A Landau-level droplet of 16 bosons at L = 17 with Coulomb repulsion: bounds from smaller clusters

16 bosons in the plane are restricted to one Landau level, with orbitals of angular momentum 0, 1, 2, … and total angular momentum L = 17, which leaves 296 states. A pair of relative angular momentum m (even) has the energy V_m = (2m − 1)!!/(2m)!!, which is 1/r in the lowest level, scaled. Bound the least interaction energy E.

After allowing for any numerical error, bounds are rounded outwards (lower ones down, upper ones up). Gaps come from the printed numbers.

The energy is Σ V_m n_m, where n_m ≥ 0 is the mean number of pairs with that m, so conditions on the n_m bound it from below. The m of the 120 pairs sum to 16/2 times the part of L that isn't in the centre of mass, so Σ m n_m ≤ 16·17/2 = 136, a mean m ≤ 17/15. The optimum, on the convex hull of V_m, is n₀ = 52 and n₂ = 68, with V₀ = 1 and V₂ = 3/8, so E ≥ 52·1 + 68·(3/8) → 77.50.

The guiding-centre structure factor at wave number √x is a mean square. Averaged over directions, that says S(x) = 8 exp(x/2) + Σ n_m L_m(x) ≥ 0, with Laguerre's L_m. That optimum satisfies this at all 19 points tried, so nothing is gained.

Clusters give another bound. Let e_k(M) be the least energy of k particles with angular momentum M. Any k of the 16 have the same energy per pair as the whole, and a mean internal M ≤ 17(k − 1)/15, so the lower convex hull of e_k over all M ≤ 17 bounds that energy. Only M near the mean are listed, but the hull also takes in the others, bounded by diagonalization or by the hull for k − 1.
k = 3, mean M ≤ 34/15: for M = 0 to 7, e₃ ≥ 3, 3, 2.0625, 1.5937, 1.5937, 1.5395, 0.9897, 0.9897. The one internal state at M = 0 has 3 V₀. The one internal state at M = 3 has (3 V₀ + 9 V₂)/4. The hull rests on M = 0 and 3, so E ≥ (120/3)·[(11/45)·3 + (34/45)·1.5937] ≥ 77.49.
k = 4, mean M ≤ 17/5: for M = 0 to 8, e₄ ≥ 6, 5.9999, 4.7499, 4.1249, 3.4999, 3.4999, 2.9901, 2.8753, 2.4446. The hull rests on M = 2 and 4, so E ≥ (120/6)·[(3/10)·4.7499 + (7/10)·3.4999] ≥ 77.49.
k = 5, mean M ≤ 68/15: for M = 0 to 9, e₅ ≥ 10, 9.9999, 8.4374, 7.6562, 6.8749, 6.0937, 6.0172, 5.738, 5.028, 4.8664. The hull rests on M = 4 and 5, so E ≥ (120/10)·[(7/15)·6.8749 + (8/15)·6.0937] ≥ 77.49.
k = 6, mean M ≤ 17/3: for M = 1 to 10, e₆ ≥ 14.9999, 13.1249, 12.1874, 11.2499, 10.3124, 9.3749, 9.3749, 8.6885, 8.2104, 7.7166. The hull rests on M = 2 and 6, so E ≥ (120/15)·[(1/12)·13.1249 + (11/12)·9.3749] ≥ 77.49.
k = 7, mean M ≤ 34/5: for M = 2 to 11, e₇ ≥ 18.8124, 17.7187, 16.6249, 15.5312, 14.4374, 13.3437, 13.3437, 12.7041, 11.9225, 11.4976. The hull rests on M = 6 and 7, so E ≥ (120/21)·[(1/5)·14.4374 + (4/5)·13.3437] ≥ 77.49.
k = 8, mean M ≤ 119/15: for M = 3 to 12, e₈ ≥ 24.2499, 22.9999, 21.7499, 20.4999, 19.2499, 17.9999, 17.9999, 17.2333, 16.4379, 15.8266. The hull rests on M = 2 and 8, so E ≥ (120/28)·[(1/90)·25.4999 + (89/90)·17.9999] ≥ 77.49.

From above, the best single configuration, in the orbitals 1¹⁵ 2¹ (exponents are occupations), has n₀, n₂, …, n₁₄ ≈ 63.75, 56.25, 0, 0, 0, 0, 0, 0 and, from all its unrounded n_m, E ≤ 84.85. Diagonalization gives 56.00, 64.00, 0.00, 0, 0, 0, 0, 0 and E ≤ 80.01, with one unit of L in the centre of mass.
bound | largest matrix | E ≥ | gap/80.01 | time
pairs | 1 | 77.50 | 3.1% | –
pairs and S(x) | 1 | 77.50 | 3.1% | 3 ms
k = 3 | 8 | 77.49 | 3.1% | 7 ms
k = 4 | 15 | 77.49 | 3.1% | 6 ms
k = 5 | 23 | 77.49 | 3.1% | 8 ms
k = 6 | 35 | 77.49 | 3.1% | 10 ms
k = 7 | 49 | 77.49 | 3.1% | 10 ms
k = 8 | 70 | 77.49 | 3.1% | 10 ms

For L = 14 to 19, the best of these methods, rerun at each L, put E in [85.00, 85.01], [82.50, 82.51], [80.00, 80.01], [77.50, 80.01], [76.21, 78.91], [75.12, 77.04]. So it falls strictly on reaching L = 15 and 16, where the lowest state can't be a centre-of-mass excitation.